Certified bond orders and charges of an acyclic C₁₁H₁₃ cation in the Hubbard model

The neutral parent is C₁₁H₁₃, with the SMILES [CH2]C(C=CC=C)=C(C=C)C=C. Its 11 carbons, numbered in that order, have one π orbital each, and the 10 bonds are 1–2–3–4–5–6, 7–8–9, 10–11, 2–7 and 7–10. The Hamiltonian is H = −t Σ hᵢⱼ + U Σ nᵢ↑nᵢ↓, where hᵢⱼ = Σσ (c†ᵢσ cⱼσ + h.c.) hops along a bond. Here t = 1 and U = 4, so energies are in units of t.

Consider the lowest state of this finite lattice model with 10 π electrons and total spin S = Sᶻ = 0, or the equal mixture if there are several. We bound its expectation values of 12 local operators X, such as h₅₆, n₆, n₁↑n₁↓ and S₅·S₆. A bond's order is ⟨hᵢⱼ⟩/2.

Bounds are rounded outwards (lower ones down, upper ones up, after a tiny safety margin that can shift even round values). Ratios and percentages come from the printed numbers.

The Hückel levels are ±2.154, ±1.650, ±1.188, ±1, ±0.474 and 0, so 10 free electrons close a shell below a gap of 0.474. Atom by atom, the frontier orbitals are (0.42, 0.20, −0.45, −0.41, 0.25, 0.53, 0.12, −0.07, −0.15, −0.07, −0.15) at −0.474 and (0.50, 0, 0, 0, 0, 0, −0.50, 0, 0.50, 0, 0.50) at 0. A Lanczos vector of spin 0 over 213,444 determinants shows that the lowest singlet has ⟨H⟩ ≤ −7.0236, against −5.5066 for the best determinant found, a correlation energy of 1.5170. So that singlet's ⟨X⟩ lies between the least and greatest values over all moments that obey its ceiling on ⟨H⟩, make ⟨A†B⟩ a positive semidefinite matrix, and have ⟨A†Z⟩ = 0 for Z = Σnᵢ − 10 and the total Sᶻ and S⁺. They are also invariant under spin rotations and the symmetry (8↔10, 9↔11). A and B run over 1, cᵢσ, nᵢ, nᵢ↑nᵢ↓, cᵢ↑cᵢ↓ and the spins Sᵢ and the families below, together with adjoints, spin-rotated images and i ↔ j.

level | added | moments | ⟨H⟩ ≥ | room under the ceiling | room/correlation energy | seconds for all X
1 | nᵢ↓cᵢ↑ on the 11 atoms | 404 | −8.1101 | 1.0865 | 72% | 2.6
2 | Sᶻᵢcⱼ↑ + S⁻ᵢcⱼ↓ on the 10 bonds | 758 | −7.5450 | 0.5214 | 34% | 9.3
3 | Sᶻᵢcₖ↑ + S⁻ᵢcₖ↓ on the 11 pairs i, k two bonds apart; c†ᵢσ cⱼσ′ and cᵢσ cⱼσ′ on the 10 bonds | 1687 | −7.3640 | 0.3404 | 22% | 64
4 | stationarity conditions, ⟨[H, A†B]⟩ = 0, true of any eigenstate, for A and B of the form cᵢ↑ or nᵢ↓cᵢ↑ | 1780 | −7.3379 | 0.3143 | 21% | 88

Each end of each interval on ⟨X⟩ has its own verified certificate.

X | free electrons | level 1 | level 2 | level 3 | level 4 | symmetry-averaged trial state
h₁₂ | 1.491 | [−0.41, 1.95] | [0.05, 1.78] | [0.223, 1.671] | [0.350, 1.411] | 1.113
h₂₃ | 0.873 | [−0.49, 1.83] | [−0.04, 1.62] | [0.139, 1.491] | [0.252, 1.299] | 0.741
h₂₇ | 0.906 | [−0.52, 1.75] | [−0.09, 1.51] | [0.124, 1.410] | [0.239, 1.238] | 0.868
h₄₅ | 0.954 | [−0.45, 1.89] | [−0.01, 1.69] | [0.118, 1.566] | [0.263, 1.345] | 0.737
h₅₆ | 1.751 | [−0.34, 1.99] | [0.16, 1.87] | [0.395, 1.798] | [0.555, 1.427] | 1.298
h₅₆ − h₄₅ | 0.797 | [−1.84, 2.12] | [−1.23, 1.64] | [−0.932, 1.477] | [−0.648, 1.140] | 0.561
n₆ | 1.000 | [0.17, 1.45] | [0.46, 1.27] | [0.579, 1.205] | [0.751, 1.076] | 0.988
n₇ | 0.750 | [0.24, 1.45] | [0.39, 1.23] | [0.465, 1.167] | [0.614, 1.020] | 0.754
n₁↑n₁↓ | 0.141 | [−0.01, 0.45] | [−0.01, 0.27] | [−0.001, 0.211] | [0.005, 0.140] | 0.041
n₅↑n₅↓ | 0.250 | [−0.01, 0.48] | [−0.01, 0.32] | [0.001, 0.271] | [0.028, 0.170] | 0.096
S₂·S₇ | −0.077 | [−0.72, 0.72] | [−0.54, 0.18] | [−0.455, 0.137] | [−0.421, 0.127] | −0.113
S₅·S₆ | −0.287 | [−0.75, 0.75] | [−0.72, 0.15] | [−0.690, 0.008] | [−0.616, −0.041] | −0.533

Level 4 proves that the interaction lowers ⟨n₁↑n₁↓⟩. No level proves that bond 5–6 has a higher order than 4–5, that the interaction lowers ⟨S₅·S₆⟩, that atom 6 has a positive π charge or that atom 7 has a positive π charge, as in the trial state. Subtracting level 4's intervals of h₅₆ and h₄₅ would give [−0.790, 1.164], 1.09 times as wide as bounding the difference itself. Stationarity narrows the intervals by 7% for S₂·S₇ up to 48% for n₆.

A worse trial state raises the ceiling. At level 3 the interval for h₄₅ then grows like this:

ceiling raised by | room | interval | width/√room
0 | 0.3404 | [0.118, 1.566] | 2.5
0.3 | 0.6404 | [−0.172, 1.741] | 2.4
1 | 1.3404 | [−0.649, 1.949] | 2.2
5 | 5.3404 | [−1.961, 2.001] | 1.7

From the first row to the third, the width goes as the room to the power 0.43.